Is there a complete gap above band 2 of a square lattice with plane group p4gm?

An atom in the infinite continuum has H = −∇² + V with

V = −4 (cos 2x + cos 2y) + 6 (sin 2x sin y − sin x sin 2y) − 4 (sin 3x sin 2y − sin 2x sin 3y).

Lengths are in units of a/2π and energies of (2πħ/a)²/2m, for a square of side a. Reciprocal vectors G = (h, j) have integer entries, and |G|² = h² + j². Bound Δ = min E₃(k) − max E₂(k), over the whole Brillouin zone of the primitive cell.

Bounds are rounded outwards (lower ones down, upper ones up), and squared distances are rounded up. Percentages and bounds on Δ come from the printed numbers, unless marked “before rounding” or “by slope”.

Term by term V ≥ −(4×2 + 6×2 + 4×2) = −28, and subdividing the cell proves V ≥ v = −16.5. Treated as separate oscillators (uncertified), the wells give no gap above band 2, to the digits shown.

well at (in units of π) | per primitive cell | V | curvatures κ | quanta √(2κ) | lowest level
(0.81, 0.19) | 4 | −16.5 | 65.4, 72.1 | 11.4, 12.0 | −4.8
(0, 0) | 2 | −8.0 | 16.0, 16.0 | 5.66, 5.66 | −2.3

Symmetry and time reversal leave 1/8 of the zone, a triangle with corners Γ = (0, 0), X = (1/2, 0) and M = (1/2, 1/2), where |k|² ≤ 1/2. Plane waves up to a cutoff give upper bounds. On the rest H(k) ≥ d(G) = (|G| − |k|max)² − 16.5. If every d exceeds −5.7, subtracting Σ V|G⟩⟨G|V/(d + 5.7) over them (Schur) gives a lower matrix, whose levels below −5.7 are lower bounds at every k. Where a coarse search puts the edges, the two matrices give:

G² up to | waves | least d | E₂ at M | E₃ at (3/10, 3/10)
2 | 9 | (√4 − 0.707)² − 16.5 ≈ −14.8 | ≤ −1.774, no lower bound | ≤ −0.953, no lower bound
5 | 21 | (√8 − 0.707)² − 16.5 ≈ −12.0 | ≤ −3.364, no lower bound | ≤ −2.654, no lower bound
13 | 45 | (√16 − 0.707)² − 16.5 ≈ −5.66 | [−389.994, −5.521] | [−390.303, −4.713]
29 | 97 | (√32 − 0.707)² − 16.5 ≈ 8.0 | [−6.812, −6.553] | [−5.982, −5.676]
53 | 177 | (√58 − 0.707)² − 16.5 ≈ 31.2 | [−6.6859, −6.6764] | [−5.8139, −5.8064]
90 | 293 | (√97 − 0.707)² − 16.5 ≈ 67.1 | [−6.68443, −6.68431] | [−5.811192, −5.811104]

With 293 waves, the symmetry points and corners show that Δ ≤ −5.811 + 6.684 = 0.873:

k | levels for V = 0 | lower bands, roughly | E₂ | E₃
Γ | 0, 1 (×4) | −6.69 | [−6.684, −6.683] | [−5.811, −5.810]
X | 1/4 (×2), 5/4 (×4) | −6.68 | [−6.685, −6.684] | [−5.812, −5.810]
M | 1/2 (×4) | −6.68 | [−6.685, −6.684] | [−5.812, −5.811]

In between, use that H(k) − |k|² is affine in k. Cut the domain into six cells and freeze the two lowest states of each centre. Their top Ritz value is at least E₂ and convex in k, so the corners prove E₂ ≤ −6.648:

corners | top Ritz value there
Γ, (1/4, 0), (1/8, 1/8) | −6.665, −6.665, −6.676
(1/8, 1/8), (1/4, 0), (1/4, 1/4) | −6.676, −6.665, −6.666
(1/4, 0), X, (1/4, 1/4) | −6.669, −6.649, −6.648
(1/4, 1/4), (3/8, 1/8), (1/2, 1/4) | −6.666, −6.676, −6.667
(1/4, 1/4), (1/2, 1/4), M | −6.649, −6.670, −6.649
(3/8, 1/8), X, (1/2, 1/4) | −6.676, −6.667, −6.667

For E₃, cut the domain afresh, and in each cell add to the lower matrix a large multiple of the projector on the centre's two lowest states. That has rank two, so the least eigenvalue μ is still at most E₃. For any point c, μ − |k − c|² is concave in k, so its least value at the corners bounds the whole cell. With rounded entries this gives E₃ ≥ −5.864:

corners | μ there | c | squared distance to c | least difference
Γ, (1/4, 0), (1/4, 1/4) | −5.829, −5.819, −5.830 | (0.13, 0.13) | 0.034, 0.032, 0.029 | −5.863
(1/4, 0), (3/8, 1/8), (1/4, 1/4) | −5.819, −5.814, −5.820 | (0.25, 0.13) | 0.017, 0.016, 0.015 | −5.836
(1/4, 0), X, (3/8, 1/8) | −5.819, −5.820, −5.814 | (0.38, 0) | 0.017, 0.015, 0.016 | −5.836
(1/4, 1/4), X, (1/2, 1/4) | −5.830, −5.830, −5.820 | (0.38, 0.12) | 0.034, 0.029, 0.032 | −5.864
(1/4, 1/4), (1/2, 1/4), (3/8, 3/8) | −5.820, −5.820, −5.814 | (0.38, 0.25) | 0.017, 0.015, 0.016 | −5.837
(3/8, 3/8), (1/2, 1/4), M | −5.814, −5.820, −5.820 | (0.5, 0.38) | 0.016, 0.017, 0.015 | −5.837

Conversely, E₂ ≥ −6.68313 at Γ and E₃ ≤ −5.81137 at M, so Δ ≤ 0.87176. The slack is the distance to that, as a share of its size. Now bisect the worst cell repeatedly, each half keeping its parent's bound if that is better. Here the corner values and distances aren't rounded. For comparison, the last column uses only that √(E + 16.5) has slope at most 1 in k, with at least as many cells.

cells | max E₂ ≤ | min E₃ ≥ | Δ ≥ | slack | time | Δ ≥, by slope
1 + 1 | −6.543 | −6.007 | 0.536 | 39% | 68 ms | −3.900
6 + 6 | −6.648 | −5.861 | 0.787 | 9.7% | 0.5 s | −1.513
24 + 24 | −6.675 | −5.824 | 0.851 | 2.4% | 2.0 s | −0.321
100 + 100 | −6.6817 | −5.8142 | 0.8675 | 0.49% | 8.1 s | 0.276
400 + 400 | −6.68297 | −5.81184 | 0.87113 | 0.072% | 33 s | 0.574
400 + 1600 | −6.68297 | −5.81150 | 0.87147 | 0.033% | 100 s | 0.723

So 0.87147 ≤ Δ ≤ 0.87176, and the gap is complete. Before rounding, the cutoff's uncertainty in the two levels behind the upper bound makes up 78% of this interval. The cells that could still hold the edges are too spread out to locate them.

The same proof at other depths gives:

V scaled by | max E₂ | min E₃ | Δ
0.25 | [−0.130, −0.129] | [0.082, 0.083] | [0.211, 0.213]
0.5 | [−1.967, −1.965] | [−1.045, −1.044] | [0.920, 0.923]
0.75 | [−4.198, −4.196] | [−3.212, −3.210] | [0.984, 0.988]
1 | [−6.68313, −6.68297] | [−5.81150, −5.81137] | [0.87147, 0.87176]